Energy bounds for the spin-½ XX chain with bonds from the substitution A → AAB, B → ABA

An infinite chain has spins Sₙ of length ½ (ħ = 1). A bond of type A adds SˣₙSˣₙ₊₁ + SʸₙSʸₙ₊₁ to H, and one of type B adds 0.5 (SˣₙSˣₙ₊₁ + SʸₙSʸₙ₊₁). The letters are those of the infinite word that A → AAB, B → ABA generates. Bound the ground-state energy per site, e.

Bounds are rounded outwards (lower ones down, upper ones up). Gaps come from the printed bounds.

The word begins AABAABABAAABAABABAAABABA. The letter counts transform by [[2, 2], [1, 1]], with leading eigenvalue 3, so A and B have frequencies 2/3 and 1/3. Counting longer words in the substituted ones gives theirs likewise. Share each term equally among the windows of three spins that hold it. H is the sum of the windows' operators, so e is at least the mean of their lowest levels.

bonds | frequency | operator | lowest level
AA | 1/3 | 0.5 (Sˣ₁Sˣ₂ + Sʸ₁Sʸ₂) + 0.5 (Sˣ₂Sˣ₃ + Sʸ₂Sʸ₃) | −√2/4 ≈ −0.3536
AB | 1/3 | 0.5 (Sˣ₁Sˣ₂ + Sʸ₁Sʸ₂) + 0.25 (Sˣ₂Sˣ₃ + Sʸ₂Sʸ₃) | −√5/8 ≈ −0.2795
BA | 1/3 | 0.25 (Sˣ₁Sˣ₂ + Sʸ₁Sʸ₂) + 0.5 (Sˣ₂Sˣ₃ + Sʸ₂Sʸ₃) | −√5/8 ≈ −0.2795

So e ≥ −0.3042.

On four spins equal shares give −0.3157. Shares may depend on the word, if they still add up along the chain. These optimized and rounded ones do better:

bonds | frequency | operator | lowest level
AAA | 1/9 | 0.3 (Sˣ₁Sˣ₂ + Sʸ₁Sʸ₂) + 0.4 (Sˣ₂Sˣ₃ + Sʸ₂Sʸ₃) + 0.3 (Sˣ₃Sˣ₄ + Sʸ₃Sʸ₄) | −√13/10 ≈ −0.36056
AAB | 2/9 | 0.3 (Sˣ₁Sˣ₂ + Sʸ₁Sʸ₂) + 0.7 (Sˣ₂Sˣ₃ + Sʸ₂Sʸ₃) + 0.25 (Sˣ₃Sˣ₄ + Sʸ₃Sʸ₄) | −√317/40 ≈ −0.44511
ABA | 1/3 | 0 | 0
BAA | 2/9 | 0.25 (Sˣ₁Sˣ₂ + Sʸ₁Sʸ₂) + 0.7 (Sˣ₂Sˣ₃ + Sʸ₂Sʸ₃) + 0.3 (Sˣ₃Sˣ₄ + Sʸ₃Sʸ₄) | −√317/40 ≈ −0.44511
BAB | 1/9 | 0.25 (Sˣ₁Sˣ₂ + Sʸ₁Sʸ₂) + Sˣ₂Sˣ₃ + Sʸ₂Sʸ₃ + 0.25 (Sˣ₃Sˣ₄ + Sʸ₃Sʸ₄) | −√5/4 ≈ −0.55902

So e ≥ −0.3001.

On five spins equal shares give −0.2938. These optimized and rounded ones do better:

bonds | frequency | operator | lowest level
AAAB | 1/9 | 0.26 (Sˣ₁Sˣ₂ + Sʸ₁Sʸ₂) + 0.42 (Sˣ₂Sˣ₃ + Sʸ₂Sʸ₃) + 0.56 (Sˣ₃Sˣ₄ + Sʸ₃Sʸ₄) + 0.18 (Sˣ₄Sˣ₅ + Sʸ₄Sʸ₅) | −0.4825
AABA | 2/9 | 0.08 (Sˣ₁Sˣ₂ + Sʸ₁Sʸ₂) + 0.12 (Sˣ₂Sˣ₃ + Sʸ₂Sʸ₃) + 0.08 (Sˣ₃Sˣ₄ + Sʸ₃Sʸ₄) + 0.06 (Sˣ₄Sˣ₅ + Sʸ₄Sʸ₅) | −0.1144
ABAA | 2/9 | 0.06 (Sˣ₁Sˣ₂ + Sʸ₁Sʸ₂) + 0.06 (Sˣ₂Sˣ₃ + Sʸ₂Sʸ₃) + 0.12 (Sˣ₃Sˣ₄ + Sʸ₃Sʸ₄) + 0.08 (Sˣ₄Sˣ₅ + Sʸ₄Sʸ₅) | −0.1093
ABAB | 1/9 | 0.06 (Sˣ₁Sˣ₂ + Sʸ₁Sʸ₂) + 0.12 (Sˣ₂Sˣ₃ + Sʸ₂Sʸ₃) + 0.44 (Sˣ₃Sˣ₄ + Sʸ₃Sʸ₄) + 0.12 (Sˣ₄Sˣ₅ + Sʸ₄Sʸ₅) | −0.2683
BAAA | 1/9 | 0.18 (Sˣ₁Sˣ₂ + Sʸ₁Sʸ₂) + 0.56 (Sˣ₂Sˣ₃ + Sʸ₂Sʸ₃) + 0.42 (Sˣ₃Sˣ₄ + Sʸ₃Sʸ₄) + 0.26 (Sˣ₄Sˣ₅ + Sʸ₄Sʸ₅) | −0.4825
BAAB | 1/9 | 0.18 (Sˣ₁Sˣ₂ + Sʸ₁Sʸ₂) + 0.74 (Sˣ₂Sˣ₃ + Sʸ₂Sʸ₃) + 0.74 (Sˣ₃Sˣ₄ + Sʸ₃Sʸ₄) + 0.18 (Sˣ₄Sˣ₅ + Sʸ₄Sʸ₅) | −(9 + √2819)/100 ≈ −0.6209
BABA | 1/9 | 0.12 (Sˣ₁Sˣ₂ + Sʸ₁Sʸ₂) + 0.44 (Sˣ₂Sˣ₃ + Sʸ₂Sʸ₃) + 0.14 (Sˣ₃Sˣ₄ + Sʸ₃Sʸ₄) + 0.06 (Sˣ₄Sˣ₅ + Sʸ₄Sʸ₅) | −0.2718

So e ≥ −0.2860.

From above, cut the chain into blocks in symmetrized ground states, so that cut bonds average to zero. For example, open blocks have ground energies −0.500 for A, −0.250 for B, −1.118 for AAA, −0.901 for AAB, −1.031 for ABA and −0.707 for BAB. Optimized cuts give e ≤ −0.231 for blocks of up to 2 spins, −0.258 for 4, −0.267 for 6, −0.269 for 8, −0.2712 for 10, −0.2721 for 12 and −0.2726 for 14. With up to six, the main blocks are ABAAA (30% of the spins), AABAA (22%) and AABA (18%). After 6 substitutions A and B become blocks of 729 and 729 spins that tile the chain with the frequencies of A and B. On them, matrix-product states of bond dimension 16 have energies of at most −200.99 and −201.25, so the mean energy over the mean length gives e ≤ −0.2758.

In the optimized lower bounds below, each window may pass to the next any operator on their common spins, which can beat the shares printed above. A gap is the distance to −0.2758, as a fraction of |e| ≈ 0.2758.

spins | words | equal shares | gap | optimized | gap | time
3 | 3 | −0.3042 | 10% | −0.3042 | 10% | 0.08 s
4 | 5 | −0.3157 | 14% | −0.300 | 8.8% | 0.2 s
5 | 7 | −0.2938 | 6.5% | −0.2856 | 3.6% | 0.5 s
6 | 9 | −0.298 | 8.0% | −0.2854 | 3.5% | 1 s
7 | 11 | −0.289 | 4.8% | −0.2796 | 1.4% | 18 s

Hence −0.2796 ≤ e ≤ −0.2758. The lower bound comes from the optimized windows of seven spins in this table, by a separate certificate that is not printed.